Quantum Max Cut on a graph with 13 vertices and 24 edges

On 13 qubits, hᵢⱼ = (1 − SWAPᵢⱼ)/2 projects on a singlet. Bound the top eigenvalue λ of Σ hᵢⱼ over the 24 edges 1–2, 1–8, 1–12, 2–3, 2–5, 2–10, 2–13, 3–4, 3–8, 4–5, 4–8, 4–11, 5–6, 6–7, 6–9, 6–12, 7–8, 7–12, 8–9, 9–10, 10–11, 10–13, 11–12, 12–13.

Bounds are rounded outwards (lower ones down, upper ones up). Percentages come from the printed bounds, and the share of λ that the matching achieves is rounded down.

Any state's score bounds λ from below. A maximum cut, {1,3,5,7,9,11,13} | {2,4,6,8,10,12}, misses 2–10, 4–8, 6–12, and scores 21/2 as a product state. Singlets on the matching 1–2, 4–11, 5–6, 7–8, 9–10, 12–13 leave 1/4 on the other edges, and score 6 + 18/4 = 10.5.

From above, a star of d edges has Σh ≤ (d+1)/2, so the positive parts of 2⟨h⟩ − 1 form a fractional matching. Its dual, yᵢ + yⱼ ≥ 1 with y = 1 on {2,4,6,8,10,12} (0 elsewhere), gives λ ≤ (24 + 6)/2 = 15.

Squares of Hermitian operators are nonnegative, and expand by h² = h and {hᵢⱼ, hᵢₖ} = (hᵢⱼ + hᵢₖ − hⱼₖ)/2. Images are under the 3 symmetries generated by (2 8 12)(3 7 13)(4 6 10)(5 9 11).
  (7 − 3(h₁,₂ + h₂,₃ + h₂,₅) − h₂,₁₀ − 2h₂,₁₃)² = 49 − 19.5(h₁,₂ + h₂,₃ + h₂,₅) − 7.5h₂,₁₀ − 14h₂,₁₃ − 4.5(h₁,₃ + h₁,₅ + h₃,₅) − 1.5(h₁,₁₀ + h₃,₁₀ + h₅,₁₀) − 3(h₁,₁₃ + h₃,₁₃ + h₅,₁₃) − h₁₀,₁₃, weight 12, 3 images
  (6 − h₂,₁₀ − 3(h₉,₁₀ + h₁₀,₁₁) − 2h₁₀,₁₃)² = 36 − 7h₂,₁₀ − 18(h₉,₁₀ + h₁₀,₁₁) − 13h₁₀,₁₃ − 1.5(h₂,₉ + h₂,₁₁) − h₂,₁₃ − 4.5h₉,₁₁ − 3(h₉,₁₃ + h₁₁,₁₃), weight 13, 3 images
  (3 − 2(h₂,₁₀ + h₂,₁₃ + h₁₀,₁₃))² = 9 − 6(h₂,₁₀ + h₂,₁₃ + h₁₀,₁₃), weight 9, 3 images
The weighted sum is ≥ 0, with constant 3×12×49 + 3×13×36 + 3×9×9 = 3411. Dropping non-edges, each coefficient of −h should reach 234:
  1–2, 1–8, 1–12: 12×19.5 = 234
  2–3, 7–8, 12–13: 12×19.5 = 234
  2–5, 8–9, 11–12: 12×19.5 = 234
  2–10, 4–8, 6–12: 12×7.5 + 13×7 + 9×6 = 235
  2–13, 3–8, 7–12: 12×14 + 13×1 + 9×6 = 235
  3–4, 6–7, 10–13: 12×1 + 13×13 + 9×6 = 235
  4–5, 6–9, 10–11: 13×18 = 234
  4–11, 5–6, 9–10: 13×18 = 234
So λ ≤ 3411/234 < 14.5770.

Diagonalization certifies 13.2056 ≤ λ ≤ 13.2057. Measured from the lower end, the stars are 14% off and these squares 10%. At level k of a hierarchy, a semidefinite program finds the best sum of squares of degree-k polynomials in Paulis or swaps:
  Pauli level 1 (26 moments): λ ≤ 19.5001, 48% off
  swap level 1 (741 moments, 0.4 s): λ ≤ 13.4766, 2.1% off
  Pauli level 2 (741 moments, 1 s): λ ≤ 13.3371, 1.0% off

Uncertified ⟨h⟩ at swap level 1 (in brackets, the top eigenstate), for one edge of each symmetry class: 0.62 (0.62) on 1–2, 0.64 (0.64) on 2–3, 0.58 (0.58) on 2–5, 0.20 (0.11) on 2–10, 0.54 (0.55) on 2–13, 0.62 (0.64) on 3–4, 0.66 (0.67) on 4–5, 0.63 (0.59) on 4–11.

Total spin 13/2 scores 0. For each lower total spin S, the top eigenvalue, and its bound from swap level 1 with ⟨hS²⟩ = S(S+1)⟨h⟩ imposed:
  S = 11/2, irrep [12,1], dimension 13 − 1 = 12: 3.5; bound 3.596
  S = 9/2, irrep [11,2], dimension 78 − 13 = 65: 6.559; bound 6.959
  S = 7/2, irrep [10,3], dimension 286 − 78 = 208: 9.379; bound 9.670
  S = 5/2, irrep [9,4], dimension 715 − 286 = 429: 11.002; bound 11.611
  S = 3/2, irrep [8,5], dimension 1287 − 715 = 572: 12.432; bound 12.891
  S = 1/2, irrep [7,6], dimension 1716 − 1287 = 429: 13.206; bound 13.437
Only S = 1/2 has a bound reaching λ.

By the printed squares alone, the matching achieves 10.5/14.5770 ≥ 72.0% of λ.